When do the charges 9 and −10 bind the state (0,2,1)?

An electron in ℝ³ has H = −½Δ − 9/r_A + 10/r_B in atomic units, with A and B fixed R apart. In ξ = (r_A+r_B)/R and η = (r_B−r_A)/R, that state has axial angular momentum m = 1, no node in ξ and 2 nodes in η. We enclose the critical distance R* beyond which its energy E is negative.

Bounds are rounded outwards (lower ones down, upper ones up). Gaps and percentages come from the printed bounds, and the last table's shares are rounded down.

Far apart it is A's n = 4 parabolic state with n₁ = 0 and n₂ = 2, and E ≈ −81/32 + 10/R + 40/(3R²), whose first two terms cancel at R = 320/81. By scaling, a level once bound stays so as R grows. At zero energy, 2r_Ar_B·H splits into X = −∂(ξ²−1)∂ + 1/(ξ²−1) + Rξ and Y = −∂(1−η²)∂ + 1/(1−η²) − 19Rη. The state is bound exactly when X's lowest eigenvalue α and Y's third β have α + β < 0.
Put κ² = 2R and x = κ(ξ−1). Expand in Laguerre functions, f = √x e^(−x/2) Σ cₖLₖ⁽¹⁾(x), whose squared norms go as the binomials C(k+1,1). X is the diagonal κ(2k+2) + κ²/2 + ¼, plus D†D with D = x d/dx + ½, minus 0.5κ/(x+2κ). D†D is a sum of squares, Σ ¼C(k+1,1)[k·cₖ₋₁ − (k+2)cₖ₊₁]². The last term is −1/4 plus more squares, since f²x/(x+2κ) is the minimum of (f−d)² + xd²/(2κ) over a second series d with coefficients dₖ. On series Σ (2l+1)uₗPₗ⁽¹⁾(η) of associated Legendre functions, Y has the form Σ C(l+1,2)[(2l+1)(l²+l−19R)uₗ² + 19R(l+2)(uₗ−uₗ₊₁)²]. Dropping squares lowers every eigenvalue, setting coefficients to zero raises it, and the negative pivots of Gaussian elimination count a form's negative eigenvalues. Forms are shown rounded, but their pivots come from the exact ones.

Take κ = 2.9, so R = 4.205, and drop the squares that reach k ≥ 2 or l ≥ 11. X − 9.5 leaves a tail ≥ 12.1 and
0.505c₀² + 12.61c₁² + 0.25(2c₁)² + 0.25(c₀ − d₀)² + 0.5(c₁ − d₁)² + 0.08621(d₀ − d₁)²,
with the pivots 0.336 (d₀), 0.569 (c₀), 0.557 (d₁), 13.7 (c₁), so α ≥ 9.5. Y + 9.5 leaves a tail ≥ 61.6 and this matrix:
l | diagonal | to l+1 | pivot
1 | 34.5 | −239.7 | 34.5
2 | 232.5 | −958.7 | −1433
3 | 903 | −2397 | 1545
4 | 2655 | −4794 | −1064
5 | 6518 | −8389 | 28107
6 | 14060 | −13422 | 11556
7 | 27510 | −20134 | 11919
8 | 49878 | −28762 | 15870
9 | 85073 | −39548 | 32944
10 | 85292 | – | 37816
With 2 negative pivots, β ≥ −9.5, so R* ≥ 4.205.

Take κ = 3, so R = 4.5, and zero the coefficients with k ≥ 2 or l ≥ 11. X − 11.5 leaves the form
−c₀² + 10c₁² + 0.25(2c₁)² + 0.5c₀² + 0.75(2c₁)² + 0.25(c₀ − d₀)² + 0.5(c₁ − d₁)² + 0.08333(d₀ − d₁)² + 0.25d₁²,
with the pivots 0.333 (d₀), −0.438 (c₀), 0.821 (d₁), 14.2 (c₁), so α < 11.5. Y + 11.5 leaves this matrix:
l | diagonal | to l+1 | pivot
1 | 40.5 | −256.5 | 40.5
2 | 262.5 | −1026 | −1362
3 | 987 | −2565 | 1760
4 | 2835 | −5130 | −903
5 | 6848 | −8978 | 35977
6 | 14606 | −14364 | 12365
7 | 28350 | −21546 | 11664
8 | 51102 | −30780 | 11303
9 | 86783 | −42323 | 2961
10 | 140333 | – | −464565
With 3 negative pivots, β < −11.5, so R* < 4.5.

With R tuned, longer cuts close in on R*:
Laguerre terms | Legendre terms | R* ≥ | R* < | gap/R* | time
2 | 4 | 1.88 | none | – | 9 ms
2 | 6 | 3.40 | 9.40 | 136% | 10 ms
2 | 8 | 3.91 | 4.63 | 16% | 10 ms
2 | 10 | 4.335 | 4.421 | 2.0% | 10 ms
3 | 12 | 4.4083 | 4.4100 | 0.039% | 10 ms
4 | 12 | 4.4084 | 4.4100 | 0.036% | 20 ms
6 | 12 | 4.40958 | 4.40980 | 0.0050% | 20 ms
9 | 14 | 4.40976468 | 4.40976513 | 1.0×10⁻⁵% | 40 ms
The estimate 320/81 was 10% too small.

Past 4.41, separation at E < 0 encloses the energy:
R | E | share of −81/32, at least | large-R series
4.9 | [−0.182, −0.181] | 7.1% | 0.0649
5.7 | [−0.481, −0.480] | 18% | −0.366
7.1 | [−0.895, −0.894] | 35% | −0.858
8.8 | [−1.24, −1.23] | 48% | −1.22
13 | [−1.69, −1.68] | 66% | −1.68
22 | [−2.05, −2.04] | 80% | −2.05